A one-dimensional cluster ABC with contact forces

The real line holds one particle A of mass 1, one particle B of mass 2 and one particle C of mass 4. H = Σpᵢ²/2mᵢ + Σgᵢⱼδ(xᵢ − xⱼ) over three pairs (ħ = 1), where g(AB) = −4, g(AC) = −4 and g(BC) = −1. Is ABC stable, and where is the bottom E of its spectrum?

Decimal bounds, including those on the margin of stability, are rounded outwards (lower ones down, upper ones up). Percentages come from the printed bounds.

A pair of reduced mass μ has the cusp exp(−κ|x|), with κ = −μg: κ(AB) = 4 × 2/3 = 8/3, κ(AC) = 4 × 4/5 = 16/5 and κ(BC) = 1 × 4/3 = 4/3. So AB is bound at −½ × 8/3 × 4 = −16/3, AC is bound at −½ × 16/5 × 4 = −32/5 and BC is bound at −½ × 4/3 × 1 = −2/3.

Hall–Post: the internal kinetic energy is the sum of the pairs' relative ones with weights (mᵢ + mⱼ)/7, and each weight divides that pair's energy. That gives E ≥ −(16/3)/(3/7) − (32/5)/(5/7) − (2/3)/(6/7) = −4991/225 ≥ −22.1823.

Barta: E is at least the least Hψ/ψ of any positive ψ. The product ψ of the three cusps cancels every δ, and decays in each gap at the rate a = Σκ of the pairs spanning it. With vᵢ = −∂ᵢ ln ψ/mᵢ, the three orderings up to reflection have
ordering | a | v | Hψ/ψ = −Σ½mv² | probability
ABC | 88/15, 68/15 | −88/15, 2/3, 17/15 | −3872/225 − 4/9 − 578/225 = −182/9 | 5/18
ACB | 88/15, 4 | −88/15, 7/15, 2 | −3872/225 − 98/225 − 4 = −974/45 | 17/54
BAC | 4, 68/15 | −2, −8/15, 17/15 | −4 − 32/225 − 578/225 = −302/45 | 11/27
The least value, in ACB, proves E ≥ −974/45 ≥ −21.6445. The probabilities go as 1/Πa, and averaging gives E ≤ −6142/405 ≤ −15.1654.

The v need not be a gradient. Squaring ∂ᵢ + mᵢvᵢ proves E ≥ −max Σ½mv² whenever the separation speeds of two neighbours, before and after their exchange, add up to at least −2g: 8 for AB, 8 for AC and 2 for BC. The optimum rounds to this, with v reversed and negated in mirror images.
ordering | v | Σ½mv²
ABC | −5.23, 0.5, 1.06 | 16.17365
ACB | −5.04, 0.36, 1.8 | 16.2
BAC | −3.11, −0.84, 1.76 | 16.2201
In ACB, for instance, AC has 5.4 + 2.6 = 8 with CAB and CB has 1.44 + 0.56 = 2 with ABC. Hence E ≥ −16.2201.

For an upper bound, let the rate in a gap depend freely on the two groups that it separates: a = 5.4 for A–BC, 4.6 for B–AC and 5.3 for C–AB.
ordering | probability | v | Σ½mv² | contacts Σga
ABC | 0.3007 | −5.4, 0.05, 1.325 | 18.09 | −21.6 − 5.3 = −26.9
ACB | 0.3464 | −5.4, 0.2, 2.3 | 19.95 | −21.6 − 4.6 = −26.2
BAC | 0.3529 | −2.3, −0.7, 1.325 | 9.046 | −18.4 − 21.2 = −39.6
The unrounded entries give E ≤ −15.5963, and sums of 3, 8 and 24 such functions give −15.6922, −15.7647 and −15.7769 (0.39 s).

Against E ≤ −15.7769, relative gaps are 41% for Hall–Post, 37% for Barta and 2.7% for the unrounded v, whose bound is −16.1969 (5 ms). Uncertified, the optimum's multipliers (and the trial state) give probability 0.390 (0.363) to ACB, 0.279 (0.329) to BAC and 0.331 (0.308) to ABC, while ⟨δ⟩ is 3.46 (3.32) for AB, 3.93 (3.79) for AC and 2.81 (3.10) for BC.

Thresholds are −32/5 for B + AC, −16/3 for C + AB and −2/3 for A + BC. So ABC is stable, by at least 9.3769 and at most 9.7969, against B + AC.